Effective mass along ∇x from the ground state's density, in a square lattice with plane group p4

In the infinite continuum, H = −∇² + (∇²√ρ)/√ρ has ground state √ρ, where

ρ = 1 + 0.2 C₁ + 0.2 C₂
C₁ = cos 2x + cos 2y
C₂ = cos(2x + y) + cos(x − 2y)

For small k along ∇x the lowest band is φ|k|². Bound φ = m/m*, which is also a mean-field condensate's superfluid fraction at this density.

Bounds are rounded outwards (lower ones down, upper ones up). Percentages come from the printed numbers.

For periodic u, the state √ρ exp(iκ(x + u)) has energy κ²J, where J = ⟨ρ|∇(x + u)|²⟩ is a mean over the cell. The best u is exact to order κ², so φ = min J. Subdivision and a term-by-term estimate prove 0.4 ≤ ρ ≤ 1.8, so φ ≥ 0.4. By Cauchy–Schwarz, any conserved current also gives a lower bound. A uniform one gives φ ≥ 1/⟨1/ρ⟩ ≥ 0.90, and straight streamlines (Leggett) the mean of each line's harmonic mean, φ ≥ 0.93. At fixed x, ρ averages to 1 + 0.2 cos 2x, so the best u(x) gives the harmonic mean of that, φ ≤ 0.980.

Any u has a residual r = ∇·ρ∇(x + u), and correcting it would lower J by exactly ⟨r (−∇·ρ∇)⁻¹ r⟩. Replacing ρ there by its extremes puts the minimum between J − R/0.4 and J − R/1.8, where R = ⟨r (−∇²)⁻¹ r⟩. These 18 waves are needed, with −∇²f = tf:

wave | t | mean square
f₁ = sin 2x | 4 | 1/2
f₂ = sin(2x + y) | 5 | 1/2
f₃ = sin(x − 2y) | 5 | 1/2
f₄ = sin x | 1 | 1/2
f₅ = sin y | 1 | 1/2
f₆ = sin(2x − y) | 5 | 1/2
f₇ = sin(x + 2y) | 5 | 1/2
f₈ = sin(2x + 2y) | 8 | 1/2
f₉ = sin(2x − 2y) | 8 | 1/2
f₁₀ = sin(3x − y) | 10 | 1/2
f₁₁ = sin(x + 3y) | 10 | 1/2
f₁₂ = sin(3x − 2y) | 13 | 1/2
f₁₃ = sin(2x + 3y) | 13 | 1/2
f₁₄ = sin 4x | 16 | 1/2
f₁₅ = sin(4x + y) | 17 | 1/2
f₁₆ = sin(x − 4y) | 17 | 1/2
f₁₇ = sin(4x + 2y) | 20 | 1/2
f₁₈ = sin(2x − 4y) | 20 | 1/2

∇x·∇C₁ = −2 f₁ and ∇x·∇C₂ = −2 f₂ − f₃. So u = 0 has r = −0.4 f₁ − 0.4 f₂ − 0.2 f₃ and R = 0.4²×(1/2)/4 + 0.4²×(1/2)/5 + 0.2²×(1/2)/5 ≈ 0.04000, giving 0.900 ≤ φ ≤ 0.978, which gains nothing from below. Next vary u in f₁, f₂ and f₃.

−∇·(C₁∇f₁) = 2 f₈ + 2 f₉ + 4 f₁₄
−∇·(C₂∇f₁) = f₇ + 3 f₁₂ + 4 f₁₅
−∇·(C₁∇f₂) = (1/2) f₅ + (3/2) f₆ + (7/2) f₁₃ + (9/2) f₁₅
−∇·(C₂∇f₂) = (5/2) f₁₀ + (5/2) f₁₁ + 5 f₁₇
−∇·(C₁∇f₃) = (1/2) f₄ − (3/2) f₇ + (7/2) f₁₂ + (9/2) f₁₆
−∇·(C₂∇f₃) = (5/2) f₁₀ − (5/2) f₁₁ + 5 f₁₈

With coefficients c₁, c₂ and c₃, J = 1 + 0.4 c₁ + 0.4 c₂ + 0.2 c₃ + 2 c₁² + 2.5 c₂² + 2.5 c₃². Near its minimum, u = −0.1 f₁ − 0.08 f₂ − 0.04 f₃ has J ≈ 0.96000 and
r = 0.004 f₄ + 0.008 f₅ + 0.024 f₆ + 0.008 f₇ + 0.04 f₈ + 0.04 f₉ + 0.06 f₁₀ + 0.02 f₁₁ + 0.088 f₁₂ + 0.056 f₁₃ + 0.08 f₁₄ + 0.152 f₁₅ + 0.036 f₁₆ + 0.08 f₁₇ + 0.04 f₁₈.
Then R ≈ 0.0020401 (its largest parts being 33% from f₁₅, 15% from f₁₂ and 9.8% from f₁₄), so 0.9548 ≤ φ ≤ 0.9589. The best u has the symmetry of ∇x·∇ρ, and all such waves up to a cutoff give:

symmetrized waves in u | J ≤ | φ ≥ | φ ≤ | width/(1 − φ) | time
10 with t ≤ 5 | 0.9599 | 0.9551 | 0.9589 | 9.0% | 0.5 ms
22 with t ≤ 13 | 0.9591 | 0.9561 | 0.9585 | 5.7% | 0.4 ms
50 with t ≤ 32 | 0.957799 | 0.957679 | 0.957772 | 0.22% | 0.6 ms
112 with t ≤ 72 | 0.9577432 | 0.9577413 | 0.9577428 | 0.0035% | 0.8 ms
248 with t ≤ 157 | 0.95774226 | 0.95774224 | 0.95774226 | 4.7×10⁻⁵% | 13 ms

So 1.04412224 ≤ m*/m ≤ 1.04412227. Second order in ρ − 1 gives 1 − 0.04000, which is provably too high, by about 5.3% of 1 − φ.

Changing the modulation gives:

ρ | second order | certified φ
1 + 0.1 C₁ + 0.1 C₂ | 0.9900 | [0.9898, 0.9899]
1 + 0.2 C₂ | 0.9800 | [0.9795, 0.9796]
1 + 0.2 C₁ | 0.9800 | [0.9795, 0.9796]